Bounds on the lowest ²B₂ and ⁴B₂ levels of three electrons on charges 3/2, 3/2, 3/2 and 1/2 (centred triangle, R = 1.5 bohr)

Three electrons move in the continuum around fixed point charges: X(2), X(3) and X(4) form an equilateral triangle, at a distance R from X(1) at its centre, where R = 1.5. In atomic units Ĥ = h₁ + h₂ + h₃ + 1/r₁₂ + 1/r₁₃ + 1/r₂₃, with h = −∇²/2 − (3/2)/r_X(1) − (3/2)/r_X(2) − (3/2)/r_X(3) − (1/2)/r_X(4). Energies omit the Coulomb energy among the centres, (3/4)/1.5 + 2·(9/4)/1.5 + 2·(3/4)/2.598 + (9/4)/2.598 ≈ 4.943. The point group is C2v, with X(1) at (0, 0, 0.30), X(2) at (0, 1.30, −0.45), X(3) at (0, −1.30, −0.45) and X(4) at (0, 0, 1.80). In each of the sectors ²B₂ (transforming like y) and ⁴B₂, the levels are E₀ ≤ E₁ ≤ …, with each multiplet counted once. Enclose E₀.

Bounds are rounded outwards (lower ones and ρ down, upper ones up). Percentage gaps come from the printed numbers.

The simplest bound unites the centres. With the hydrogen-like g_A = −∇²/2 − 5/r_A, h = (3/10)g_X(1) + (3/10)g_X(2) + (3/10)g_X(3) + (1/10)g_X(4), so dropping the repulsion and filling each g's shells gives at least −28.125 for doublets (1s² 2s) and −18.75 for quartets (1s 2s 2p). The states of h below −0.562 are counted by the eigenvalues above 1 of its Birman–Schwinger kernel. Expanding that in 1540 Sturmians, with a bound on the rest, shows that eigenvalue number 31 is at most 0.982, so there are only 30: 13×a₁ + 7×b₂ + 7×b₁ + 3×a₂. Gaussian orbitals |i⟩ approximate those, and 3×b₂ + 6×a₁ + a₂ + 2×b₁ more allow for correlation. Bounds on their residuals prove h ≥ Σ eᵢ|i⟩⟨i| − 0.562(1 − P), where P projects on all 42. These are the main ones used below, with their radius about the centre of charge, their mean inverse distance from each kind of centre (which shows where they sit) and their e:

orbital | √⟨r²⟩ | ⟨1/r_X(1)⟩ | ⟨1/r_X(2)⟩ | ⟨1/r_X(4)⟩ | e
1a₁ | 1.09 | 1.45 | 0.79 | 0.56 | −3.537
1b₂ | 1.59 | 0.70 | 1.06 | 0.41 | −2.744
2a₁ | 1.63 | 0.97 | 0.82 | 0.59 | −2.329
1b₁ | 1.85 | 0.68 | 0.53 | 0.45 | −1.845
3a₁ | 2.1 | 0.74 | 0.55 | 0.63 | −1.760
4a₁ | 2.4 | 0.50 | 0.52 | 0.44 | −1.463
2b₂ | 2.4 | 0.54 | 0.51 | 0.50 | −1.390
1a₂ | 2.6 | 0.46 | 0.48 | 0.35 | −1.270
5a₁ | 2.7 | 0.45 | 0.41 | 0.52 | −1.204
3b₂ | 3.3 | 0.39 | 0.43 | 0.29 | −1.181

Without repulsion a configuration has its bare energy, the sum of its e. Bazley's projection restores part of the repulsion: by Cauchy–Schwarz, 1/r₁₂ is at least the operator that is (Q r₁₂ Q)⁻¹ on a set Q of orbital pairs and 0 elsewhere. One use of it is to split Ĥ into pairs, as half the sum of hᵢ + hⱼ + 2/rᵢⱼ. Each term is then above −5.276 (³B₂) as a triplet and −5.584 (¹A₁) as a singlet. That gives (3/4)(−5.276 − 5.584) ≥ −8.145 for doublets, which have on average 3/2 pairs of each kind, and (3/2)(−5.276) ≥ −7.914 for quartets, whose three pairs are all triplets. With the three projected repulsions kept together, a state with an electron outside P is only known to lie above the other two electrons' bound plus that electron's −0.562. That is a ceiling on the bounds, at −6.263 − 0.562 = −6.825 for doublets and −5.761 − 0.562 = −6.323 for quartets. With all pairs in Q, the sectors with the lowest bounds are:

sector | lowest configuration | bare | configurations | E₀ ≥
²B₂ | (1a₁)² 1b₂ | −3.537 − 3.537 − 2.744 = −9.818 | 6278 | −7.877
²A₁ | (1a₁)² 2a₁ | −3.537 − 3.537 − 2.329 = −9.403 | 6743 | −7.487
²B₁ | (1a₁)² 1b₁ | −3.537 − 3.537 − 1.845 = −8.919 | 6053 | −7.114
²A₂ | (1a₁)² 1a₂ | −3.537 − 3.537 − 1.270 = −8.344 | 5608 | ceiling
⁴B₂ | 1a₁ 1b₂ 2a₁ | −3.537 − 2.744 − 2.329 = −8.610 | 2934 | −7.097
⁴A₂ | 1a₁ 1b₂ 1b₁ | −3.537 − 2.744 − 1.845 = −8.126 | 2722 | −6.663
⁴A₁ | 1a₁ 1b₂ 2b₂ | −3.537 − 2.744 − 1.390 = −7.671 | 2982 | −6.372
⁴B₁ | 1a₁ 2a₁ 1b₁ | −3.537 − 2.329 − 1.845 = −7.711 | 2842 | ceiling

The next bare energies in ²B₂ are 1a₁ 1b₂ 2a₁ at −8.610, (1a₁)² 2b₂ at −8.464 and (1a₁)² 3b₂ at −8.255. The next bare energies in ⁴B₂ are 1a₁ 1b₂ 3a₁ at −8.041, 1a₁ 1b₂ 4a₁ at −7.744 and 1a₁ 1b₂ 5a₁ at −7.485. With Q limited to pairs of the lowest orbitals (47 s in all), the ceiling and the first two levels' bounds are:

orbitals | ²B₂ ceiling | E₀ ≥ | E₁ ≥ | ⁴B₂ ceiling | E₀ ≥ | E₁ ≥
2 | −6.905 | −8.133 | −8.025 | −6.429 | −8.133 | −7.564
3 | −6.890 | −8.000 | −7.719 | −6.359 | −7.558 | −7.261
4 | −6.886 | −7.996 | −7.715 | −6.359 | −7.558 | −7.261
6 | −6.865 | −7.967 | −7.694 | −6.347 | −7.176 | −6.990
9 | −6.864 | −7.960 | −7.484 | −6.345 | −7.165 | −6.880
13 | −6.859 | −7.944 | −7.147 | −6.339 | −7.148 | −6.719
30 | −6.852 | −7.929 | −6.921 | −6.335 | −7.135 | −6.677
36 | −6.843 | −7.910 | −6.903 | −6.332 | −7.119 | −6.668
42 | −6.825 | −7.877 | −6.880 | −6.323 | −7.097 | −6.645

For a normalized ψ of K symmetrized correlated Gaussians, λ = ⟨Ĥ⟩ is an upper bound and r = (Ĥ − λ)ψ is the residual. If λ < ρ ≤ E₁, then (Ĥ − E₀)(Ĥ − ρ) ≥ 0, which gives Temple's E₀ ≥ λ − ‖r‖²/(ρ − λ). Even with half its kinetic energy, h is certified to stay above −4.9. So with T the electrons' kinetic energy and any s > 0, Ĥ + c ≥ (T + s)/2 for c = 14.7 + s/2. Dividing the product by Ĥ + c discounts the residual's short wavelengths, and gives the weighted bound E₀ ≥ λ − μ(ρ + c)/(ρ − λ) for a certified μ ≥ 2⟨r|(T + s)⁻¹|r⟩. Both norms are rounded up far enough to cover the rounding of λ.

²B₂ has ρ = −6.88, s = 2 and c = 15.7:

K | λ | ‖r‖² | μ | Temple's bound | weighted bound | seconds
2 | −7.512 | 5.03 | 0.438 | −15.48 | −13.625 | 0.2
4 | −7.691 | 4.16 | 0.201 | −12.83 | −9.877 | 0.5
8 | −7.756 | 3.21 | 0.0995 | −11.43 | −8.758 | 1.1
16 | −7.794 | 2.50 | 0.0468 | −10.53 | −8.246 | 2.9
32 | −7.810 | 1.53 | 0.0164 | −9.46 | −7.966 | 8.1
64 | −7.8161 | 0.935 | 0.00519 | −8.815 | −7.8651 | 29
128 | −7.8178 | 0.496 | 0.00140 | −8.347 | −7.8310 | 110

In the last row ρ − λ = 0.9378, so the weighted bound subtracts 0.00140·8.82/0.9378 ≤ 0.0132.

⁴B₂ has ρ = −6.645, s = 5 and c = 17.2:

K | λ | ‖r‖² | μ | Temple's bound | weighted bound | seconds
2 | −6.798 | 5.41 | 0.292 | −42.2 | −26.943 | 0.2
4 | −6.952 | 4.03 | 0.124 | −20.1 | −11.216 | 0.3
8 | −7.021 | 3.18 | 0.0667 | −15.48 | −8.894 | 0.8
16 | −7.054 | 2.02 | 0.0296 | −12.00 | −7.818 | 2.3
32 | −7.068 | 1.41 | 0.00939 | −10.41 | −7.303 | 8.2
64 | −7.0724 | 0.695 | 0.00290 | −8.70 | −7.1441 | 26
128 | −7.0736 | 0.414 | 0.000728 | −8.040 | −7.0916 | 110

In the last row ρ − λ = 0.4286, so the weighted bound subtracts 0.000728·10.555/0.4286 ≤ 0.0180.

Here are the lower bounds together. In brackets is each one's gap to the best upper bound, relative to the ionization energy (the ion's ground energy, from a separate trial function, less this level's upper bound: −6.228 + 7.817 = 1.589 for ²B₂) and the mean electron repulsion (1.449 for ⁴B₂).

method | ²B₂ | ⁴B₂
united centres | −28.125 (1278%) | −18.75 (806%)
bare | −9.818 (126%) | −8.610 (106%)
pairs | −8.145 (21%) | −7.914 (58%)
Bazley, 42 orbitals | −7.877 (3.7%) | −7.097 (1.6%)
Temple | −8.347 (33%) | −8.040 (67%)
weighted | −7.8310 (0.83%) | −7.0916 (1.2%)
E₀ ∈ | [−7.8310, −7.8178] | [−7.0916, −7.0736]

⁴B₂ − ²B₂ is in [0.7262, 0.7574], and the first row whose bound on ⁴B₂ proves that order is "Bazley, 42 orbitals". Adding at least 4.943 for the centres puts ²B₂ above −2.888, at least 0.487 above separated centres with one 1s electron on a charge 3/2, one 1s electron on another charge 3/2 and one 1s electron on another charge 3/2 (−9/8 − 9/8 − 9/8 = −3.375). Adding at least 4.943 for the centres puts ⁴B₂ above −2.149, at least 1.226 above separated centres with one 1s electron on a charge 3/2, one 1s electron on another charge 3/2 and one 1s electron on another charge 3/2. The lowest doublet is ²B₂, as the same methods give ²A₁ ≥ −7.487, ²B₁ ≥ −7.114 and at least −6.825 in every other sector. The lowest quartet is ⁴B₂, as the same methods give ⁴A₂ ≥ −6.663, ⁴A₁ ≥ −6.372 and at least −6.323 in every other sector. The last trial functions have these means, which are not bounds (Σ runs over the electrons or their pairs, and equivalent centres are averaged):

state | kinetic energy | r₁₂ | Σ1/rᵢⱼ | Σ1/r_X(1) | Σ1/r_X(2) | Σ1/r_X(4)
²B₂ | 3.590 | 2.07 | 1.803 | 3.107 | 2.602 | 1.488
⁴B₂ | 4.267 | 2.38 | 1.449 | 2.861 | 2.571 | 1.568